A moment bootstrap for the spinless t–V model on a branched chain with five sites per cell at n = 1/2

Spinless fermions move on an infinite one-dimensional lattice with sites A, B, C, D and E in each cell. Each cell's bonds, with the far end's cell offset in brackets, are of three types:
  α: A–B, B–D
  β: B–C, B–E(1)
  γ: C–E
Coordination numbers are 1 for A and D, 4 for B, and 2 for C and E.

  H = Σ_bonds [−t T_ij + V q_i q_j],

with T_ij = c†_i c_j + h.c. and q_i = n_i − ½. Here t = 1 and V = 2. There are n = 1/2 fermions per site, or 5/2 per cell, and e is the ground-state energy per site. Which families of operators raise the lower bound on e most?

Bounds on e are rounded outwards (lower ones down, upper ones up), and a tiny safety margin can shift even round values. Gaps and percentages come from the rounded bounds.

For any operators O_a, the matrix ⟨O_a† O_b⟩ is positive semidefinite. The expectation values (moments) of a ground state averaged over the symmetries of H, particle–hole included, obey this. So the least energy of all symmetric moments that do, and that have the given density, is a lower bound, which a sum of squares certifies. Sites are named by position, so B1 is site B of cell 1. The equations of motion
  [c(A0), H] = −c(B0) + 2 q(B0) c(A0),
  [c(B0), H] = −[c(A0) + c(C0) + c(D0) + c(E1)] + 2 [q(A0) + q(C0) + q(D0) + q(E1)] c(B0),
  [c(C0), H] = −[c(B0) + c(E0)] + 2 [q(B0) + q(E0)] c(C0)
suggest which O to try.

Positive density matrices on single bonds, kept throughout, give e ≥ −1.50001. At that optimum the amplitudes g = ⟨c†_i c_j⟩ around site B have Σg² = 4 × 0.500² ≈ 1.000, above Pauli's limit ⟨n⟩(1 − ⟨n⟩) = 0.500 × 0.500 ≈ 0.250. Operators are taken from windows: those of radius 0 to 15, counted in bonds, around the sites A0 B0 C0 D0 E0 E1 hold 6, 8, 12, 16, …, 52 and 56 sites. Taking as O every c_i and c†_i in the largest window gives −1.06117. With windows of radius 0, 1, 2, 3, 5, 8, 12 and 15 this bound is −1.07711, −1.06273, −1.06137, −1.06120, −1.06117, −1.06117, −1.06117 and −1.06117.

Upper bounds come from trial states. Uncorrelated sites, filled at random, have energy 0. A Hartree–Fock state in a doubled cell (densities that differ by up to 0.82 on equivalent sites) gives e ≤ −0.77766. A matrix-product state of bond dimension 16 gives e ≤ −0.78831. A gap is the distance from a lower bound to −0.78831, relative to the energy 0.78831 gained over the uncorrelated sites.

Each round now tries every remaining family and keeps the best. One-site operators fill the window of radius 7, and the others that of radius 6, which has 25 bonds. Here a pair i, j is a bond; a triple i, j, k is any three connected sites; l is two bonds from i. Adjoints are included. The 7-site ρ is the density matrix of the sites A0 B0 C0 D0 E0 C1 E1. A ground state also has ⟨[H, O]⟩ = 0, which is tried for number-conserving O of low degree whose equation needs no new moments. Trials above a size limit were skipped. Each entry is the rise of the rounded lower bound, in percent of the distance 0.27286 from −1.06117 to the upper bound, and 0 stands for anything under 0.05.
family | new moments at first | round 1 | round 2 | round 3 | round 4 | round 5
{n_i, c†_i c_j} | 151 | 77.7 | 3.3 | 0.6 | 0.4 | kept
c_i c_j | 50 | 0 | 0 | 0 | 0 | 0
q_i c_j | 213 | 90.3 | 3.9 | kept | kept | kept
q_i q_j | 50 | 0 | 0 | 0 | 0 | 0
c†_i c_j c_k | 630 | 0 | 0.3 | 0.4 | not tried | not tried
q_i q_j c_k | 668 | 86.5 | 1.4 | 0.7 | not tried | not tried
c_i c_j c_k | 60 | 0 | 0 | 0 | 0 | 0
c†_i c_l | 193 | 0 | 0 | 0 | 0 | 0.1
c_i c_l | 96 | 0 | 0 | 0 | 0 | 0
q_i c_l | 356 | 0 | 2.8 | 1.3 | kept | kept
7-site ρ | 261 | 93.5 | kept | kept | kept | kept
⟨[H, O]⟩ = 0 | 0 | no equations | 1.5 | 0.6 | 0.2 | 0.1
Once 7-site ρ is in, the gain from q_i c_l grows from 0% to 2.8%. Once 7-site ρ is in, the gain from ⟨[H, O]⟩ = 0 grows from 0% to 1.5%. Most of what q_i c_j offered in round 1 is also supplied by 7-site ρ. Most of what q_i q_j c_k offered in round 1 is also supplied by 7-site ρ.

In the ladder each row adds to those above it. The last columns are some uncertified means at one optimum. Sums and limits use their unrounded values.
added | moments | largest matrix | seconds for this solve alone | lower bound | gap | T_ij on α | q_i q_j on α | T_ij on β | q_i q_j on β | T_ij on γ | Σg² | Pauli's limit
bonds only | 6 | 2 | <0.1 | −1.50001 | 90% | 1.000 | −0.250 | 1.000 | −0.250 | 1.000 | 1.000 | 0.250
c_i | 63 | 56 | <0.1 | −1.06117 | 35% | 0.601 | −0.250 | 0.370 | −0.250 | 0.864 | 0.249 | 0.250
7-site ρ | 324 | 56 | 0.2 | −0.80595 | 2.2% | 0.522 | −0.151 | 0.337 | −0.101 | 0.850 | 0.193 | 0.250
q_i c_j | 519 | 106 | 0.4 | −0.79524 | 0.88% | 0.529 | −0.162 | 0.295 | −0.105 | 0.821 | 0.184 | 0.250
q_i c_l | 1041 | 184 | 2 | −0.79170 | 0.43% | 0.532 | −0.166 | 0.282 | −0.102 | 0.815 | 0.181 | 0.250
{n_i, c†_i c_j} | 1172 | 184 | 1 | −0.79072 | 0.31% | 0.529 | −0.166 | 0.287 | −0.102 | 0.805 | 0.181 | 0.250
⟨[H, O]⟩ = 0 | 1172 | 184 | 2 | −0.79034 | 0.26% | 0.529 | −0.169 | 0.284 | −0.102 | 0.798 | 0.180 | 0.250

From the bound −0.79034 after round 5, leaving out c_i costs 0.00513; 7-site ρ costs 0.00203; q_i c_l costs 0.00195; q_i c_j costs 0.00111; {n_i, c†_i c_j} costs 0.00095; ⟨[H, O]⟩ = 0 costs 0.00038.

Result: −0.79034 ≤ e ≤ −0.78831, a gap of 0.26%. The best mean-field energy found, −0.77766, is too high by 0.01065 to 0.01268.